Free energy of the spin-½ anisotropic XY antiferromagnet in a field on the triangle-centred kagome lattice at T = 8

The infinite triangle-centred kagome lattice has sites A to E in each cell (x,y). The bonds are A–B, A–C(−1,0), A–E(0,−1), B–C, B–C(−1,0), B–D, B–E, B–E(0,−1), C–D, C–E, C–E(1,−1), D–E and their translates, where a bare letter means cell 0. Each site has Pauli matrices X, Y, Z, and H is the sum of 2 XᵢXⱼ + YᵢYⱼ over bonds and −Zᵢ over sites. Bound f = −T ln tr e^(−H/T) per site.

Bounds are rounded outwards (lower ones down, upper ones up). Gaps and their scale Δ come from the printed numbers, and Δ is rounded up.

Cover the lattice with copies of a tile of N sites. The product of their Gibbs states gives Nf ≤ −T ln tr e^(−H_tile/T) + ⟨cut bonds⟩ (Gibbs–Bogoliubov). For a lower bound, put bonds related by H's symmetries in one class, and divide each coupling in the tile by the share of its class that the tiles keep. H is then the mean of that tiling's symmetric images, and as f is concave in H, Nf is at least the scaled tile's free energy.

The tile 1 = A, 2 = B, 3 = C, 4 = D, 5 = E has the trace 2e^(1.05) + e^(0.98) + 2e^(0.90) + e^(0.76) + 2e^(0.65) + … ≈ 41.0326, and the cut bonds average zero, so f ≤ −5.9429. Scaling 1–2, 2–4, 3–4, 4–5 by 3/2 and 2–3, 2–5, 3–5 by 2 makes the trace e^(1.70) + e^(1.65) + e^(1.52) + e^(1.46) + e^(1.41) + … ≈ 56.406, so f ≥ −6.4522.

These are the bounds from the most compact tiles found, with times that leave out that search.
N | bonds kept | f ≥ | f ≤ | time
5 | 7 of 12 | −6.4522 | −5.9429 | 0.01 s
10 | 16 of 24 | −6.3777 | −5.9894 | 0.5 s

Now order the sites by y, then x, then letter. Give each a shield, a few earlier sites, and let h be its bonds to earlier sites plus its field. By strong subadditivity, f is at least the mean over sites of ⟨h⟩ − T[S(site and shield) − S(shield)]. Each term alone is at least −T ln λmax(R), where R is e^(−h/T) traced over the site.
A has the earlier neighbours C(−1,0), E(0,−1), and R has eigenvalues 2.016, 2.080, 2.273, 2.337. Its shield then grows by E(1,−1), E(−1,0).
B has the earlier neighbours A, C(−1,0), E(0,−1), and R has eigenvalues 2.092 (×2), 2.097 (×2), 2.180, 2.193, 2.665, 2.667. Its shield then grows by E(1,−1).
C has the earlier neighbours B, E(1,−1), and R has eigenvalues 2.016, 2.080, 2.273, 2.337. Its shield then grows by E(2,−1), E(−1,0).
D has the earlier neighbours C, B, and R has eigenvalues 2.016, 2.080, 2.273, 2.337. Its shield then grows by E(−1,0), E(2,−1).
E has the earlier neighbours D, C, B, and R has eigenvalues 2.092 (×2), 2.097 (×2), 2.180, 2.193, 2.665, 2.667. Its shield then grows by E(−1,0).
So −(8/5) ln(2.337 × 2.667 × 2.337 × 2.337 × 2.667) gives f ≥ −7.22. The Markov entropy decomposition instead minimizes that mean over density matrices that agree wherever their images under H's symmetries overlap, with shields grown to k sites. Its gap to the best tiling's f ≤ −5.9894 is given relative to Δ = 0.614, the most that the best lower bound lets f lie below −T ln 2.
k | unknown averages | f ≥ | gap/Δ | time
2 | 33 | −6.1772 | 31% | 0.2 s
3 | 157 | −6.1709 | 30% | 0.2 s
4 | 781 | −6.1585 | 28% | 2 s

These are some uncertified averages in the density matrices that attain those bounds, with a dash where none of them holds the sites.
average | k = 2 | k = 3 | k = 4
⟨XX⟩ on A, B | −0.147 | −0.147 | −0.152
⟨YY⟩ on A, B | −0.091 | −0.088 | −0.092
⟨XX⟩ on B, C | −0.166 | −0.164 | −0.152
⟨YY⟩ on B, C | −0.094 | −0.093 | −0.092
⟨Z⟩ on A | 0.115 | 0.116 | 0.115
⟨Z⟩ on B | 0.106 | 0.106 | 0.107
⟨XX⟩ on A, E(1,−1) | – | −0.079 | −0.002
⟨XX⟩ on C(−1,0), E(1,−1) | – | −0.091 | −0.011
⟨XX⟩ on E(0,−1), E(1,−1) | – | 0.462 | −0.006

With translations as the only lattice symmetry, k = 3 gives −6.1881. For comparison, the high-temperature series −T ln 2 − (13/2)T⁻¹ + (72/5)T⁻² + (137/60)T⁻³ is no bound. It is set beside the bounds on f here.
T | k = 3 ≥ | tiles ≤ | series
32 | −22.378 | −22.313 | −22.370
16 | −11.454 | −11.340 | −11.440
8 | −6.171 | −5.989 | −6.128
4 | −3.745 | −3.487 | −3.462
2 | −2.743 | −2.404 | −0.751